Adsorbed layer on the lattice of coupled ladders, with V₁, V₁′, V₂, V₃ and V₅

The infinite lattice of coupled ladders has sites (0,0), (3,0), repeated with periods (0,3) and (7,0), with metric R² = x² + y². Each site has an occupation n = 0 or 1, and H = Σ V nᵢnⱼ, counting each pair once, with couplings labelled by symmetry class. The particles model adatoms on the atoms of a dimer-row reconstruction, ignoring any lower symmetry of the substrate.

class | R² | example | pairs per site
1 | 9 | (0,0) to (0,3) | 1
1′ | 9 | (0,0) to (3,0) | 1/2
2 | 16 | (−4,0) to (0,0) | 1/2
3 | 18 | (0,0) to (3,3) | 1
5 | 36 | (0,0) to (0,6) | 1

Bound the least energy per site E₀ at each coverage θ from 0 to 1/2, for (V₁, V₁′, V₂, V₃, V₅) = (20, 11, −10, 8, 3), (6, 2, −1, 5, 4), (12, −3, 2, 3, 11), (8, 5, 4, 4, 3) and (12, 13, −7, 4, 6).

With spatial averages θ = ⟨n⟩ and P = ⟨nᵢnⱼ⟩, the energy per site is E = V₁P₁ + (1/2)V₁′P₁′ + (1/2)V₂P₂ + V₃P₃ + V₅P₅. An inequality that holds in every state of a small cluster can be averaged over all the cluster's symmetry images. That makes it a linear constraint on these moments in any configuration, periodic or not. Below, a, b, c, … are the values on a cluster's sites, in order, and brackets give the classes of their pairs. Coexisting domains of two structures attain the chord between their points (θ, E). Kanamori's method proves a chord to be E₀ by writing E minus the chord as a sum of nonnegative terms.

For (20, 11, −10, 8, 3), E = 20P₁ + (11/2)P₁′ − 5P₂ + 8P₃ + 3P₅. A search of periodic cells suggests these structures, with moments (θ, P₁, P₁′, P₂, P₃, P₅):
I: the empty lattice; (0, 0, 0, 0, 0, 0); E = 0
II: particles only where 2x + y ≡ 0 mod 4 (8-site cell); (1/4, 0, 0, 1/4, 0, 0); E = −5/4
III: particles only at (0,0), (3,3), with periods (7,3), (0,9) (6-site cell); (1/3, 0, 0, 1/3, 1/6, 0); E = −1/3
IV: particles only where y ≡ 0 mod 2 (4-site cell); (1/2, 0, 1/2, 1/2, 0, 1/2); E = 7/4

On the pair a (−4,0), b (0,0) [in class 2], L₁ = ⟨a(1−b)⟩ = θ − P₂ ≥ 0.
Chord I–II is exact, as E + 5θ = 5L₁ + 20P₁ + (11/2)P₁′ + 8P₃ + 3P₅ ≥ 0.
On the 4-site cluster a (0,−3), b (0,0), c (3,0), d (0,3) [ab, bd in class 1; bc in 1′; ac, cd in 3; ad in 5], the integer N = a+b+c+d has ⟨N⟩ = 4θ and ⟨N²⟩ = 4θ + 4P₁ + 2P₁′ + 4P₃ + 2P₅, so (N−1)(N−2) ≥ 0 gives L₂ = 1 − 4θ + 2P₁ + P₁′ + 2P₃ + P₅ ≥ 0.
On the square a (0,0), b (3,0), c (0,3), d (3,3) [ac, bd in 1; ab, cd in 1′; ad, bc in 3], N = a+b+c+d has ⟨N⟩ = 4θ and ⟨N²⟩ = 4θ + 4P₁ + 4P₁′ + 4P₃, so (N−1)(N−2) ≥ 0 gives L₃ = 1 − 4θ + 2P₁ + 2P₁′ + 2P₃ ≥ 0.
Chord II–III is exact, as E − (11θ − 4) = 5L₁ + 3L₂ + L₃ + 12P₁ + (1/2)P₁′ ≥ 0.
On (0,−3), (0,0), (0,3) [ab, bc in 1; ac in 5], (a+b+c−1)(a+b+c−2) ≥ 0 gives L₄ = 1 − 3θ + 2P₁ + P₅ ≥ 0.
Chord III–IV is exact, as E − ((25/2)θ − 9/2) = 5L₁ + (5/2)L₂ + (3/2)L₃ + (1/2)L₄ + 11P₁ ≥ 0.

So at chemical potential μ the ground state has θ = 1/4 for −5 < μ < 11 and θ = 1/3 for 11 < μ < 25/2. A linear program at fixed θ also bounds E₀, starting from the range that the one-site moment leaves each term alone (Fréchet's inequalities). The table gives its bound at the θ of II, III and IV as larger clusters are admitted, and the worst gap there, relative to the 49/8 by which IV beats a random arrangement with the same θ, which has E = 63/8.

θ | 1/4 | 1/3 | 1/2 | gap
each term alone (Fréchet) | −5/4 | −5/3 | −5/2 | 69%
plus L on ≤ 3 sites | −5/4 | −5/3 | −1 | 45%
plus L on ≤ 4 sites | −5/4 | −1/3 | 7/4 | 0

For (6, 2, −1, 5, 4), E = 6P₁ + P₁′ − (1/2)P₂ + 5P₃ + 4P₅. The candidates are:
I: θ = 0, E = 0
II: θ = 1/4, E = −1/8
V: particles only where y ≡ 0 mod 9 (6-site cell); (1/3, 0, 1/3, 1/3, 0, 0); E = 1/6
IV: θ = 1/2, E = 9/4

Chord I–II is exact, as E + (1/2)θ = (1/2)L₁ + 6P₁ + P₁′ + 5P₃ + 4P₅ ≥ 0.
Chord II–V is exact, as E − ((7/2)θ − 1) = (1/2)L₁ + L₂ + 4P₁ + 3P₃ + 3P₅ ≥ 0.
On (0,−3), (3,0), (0,3) [ab, bc in 3; ac in 5], (a+b+c−1)(a+b+c−2) ≥ 0 gives L₅ = 1 − 3θ + 2P₃ + P₅ ≥ 0.
Chord V–IV is exact, as E − ((25/2)θ − 4) = (1/2)L₁ + L₂ + 2L₄ + L₅ + P₃ ≥ 0.
So θ = 1/4 for −1/2 < μ < 7/2 and θ = 1/3 for 7/2 < μ < 25/2. At θ = 1/2 the linear program's bound, with Fréchet's inequalities always kept, drops from 9/4 to 3/2 without L₄ and 7/4 without L₅. No other single L matters there.

For (12, −3, 2, 3, 11), E = 12P₁ − (3/2)P₁′ + P₂ + 3P₃ + 11P₅. The candidates are:
I: θ = 0, E = 0
VI: particles only where 3x − y ≡ 0 mod 9 (6-site cell); (1/3, 0, 1/3, 0, 0, 0); E = −1/2
VII: particles only where 2x + 7y ≡ 0, 6, 7, 13 mod 28 (8-site cell); (1/2, 1/4, 1/2, 0, 1/4, 0); E = 3

On (0,0), (3,0) [in class 1′], L₆ = ⟨b(1−a)⟩ = θ − P₁′ ≥ 0.
Chord I–VI is exact, as E + (3/2)θ = (3/2)L₆ + 12P₁ + P₂ + 3P₃ + 11P₅ ≥ 0.
Chord VI–VII is exact, as E − (21θ − 15/2) = 6L₄ + (3/2)L₅ + (3/2)L₆ + P₂ + (7/2)P₅ ≥ 0.
So θ = 1/3 for −3/2 < μ < 21. At θ = 1/2 the linear program's bound drops from 3 to 0 without L₄ and 9/4 without L₅. No other single L matters there.

For (8, 5, 4, 4, 3), E = 8P₁ + (5/2)P₁′ + 2P₂ + 4P₃ + 3P₅. The candidates are:
I: θ = 0, E = 0
VIII: particles only where 4x + 7y ≡ 0, 26 mod 28 (8-site cell); (1/4, 0, 0, 0, 0, 0); E = 0
IX: particles only at (0,0), (3,3), with periods (7,0), (0,9) (6-site cell); (1/3, 0, 0, 0, 1/6, 0); E = 2/3
X: particles only where x + 7y ≡ 0, 3 mod 14 (4-site cell); (1/2, 0, 1/2, 0, 0, 1/2); E = 11/4

Chord I–VIII is exact, as E = 8P₁ + (5/2)P₁′ + 2P₂ + 4P₃ + 3P₅ ≥ 0.
Chord VIII–IX is exact, as E − (8θ − 2) = 2L₂ + 4P₁ + (1/2)P₁′ + 2P₂ + P₅ ≥ 0.
Chord IX–X is exact, as E − ((25/2)θ − 7/2) = (3/2)L₂ + (1/2)L₃ + (3/2)L₄ + P₁ + 2P₂ ≥ 0.
So θ = 1/4 for 0 < μ < 8 and θ = 1/3 for 8 < μ < 25/2. At θ = 1/2 the linear program's bound drops from 11/4 to 5/2 without L₃ and 2 without L₄. No other single L matters there.

For (12, 13, −7, 4, 6), E = 12P₁ + (13/2)P₁′ − (7/2)P₂ + 4P₃ + 6P₅. The candidates are:
I: θ = 0, E = 0
II: θ = 1/4, E = −7/8
III: θ = 1/3, E = −1/2
XI: particles only where 2x + y ≡ 0, 1 mod 4 (8-site cell); (1/2, 1/4, 0, 1/2, 1/4, 0); E = 9/4

Chord I–II is exact, as E + (7/2)θ = (7/2)L₁ + 12P₁ + (13/2)P₁′ + 4P₃ + 6P₅ ≥ 0.
Chord II–III is exact, as E − ((9/2)θ − 2) = (7/2)L₁ + 2L₂ + 8P₁ + (9/2)P₁′ + 4P₅ ≥ 0.
Chord III–XI is exact, as E − ((33/2)θ − 6) = (7/2)L₁ + 2L₃ + 4L₄ + (5/2)P₁′ + 2P₅ ≥ 0.
So θ = 1/4 for −7/2 < μ < 9/2 and θ = 1/3 for 9/2 < μ < 33/2. At θ = 1/2 the linear program's bound drops from 9/4 to 1/4 without L₄. No other single L matters there.

The searches whose results were kept took under 0.01 s, with candidate clusters and inequalities already listed.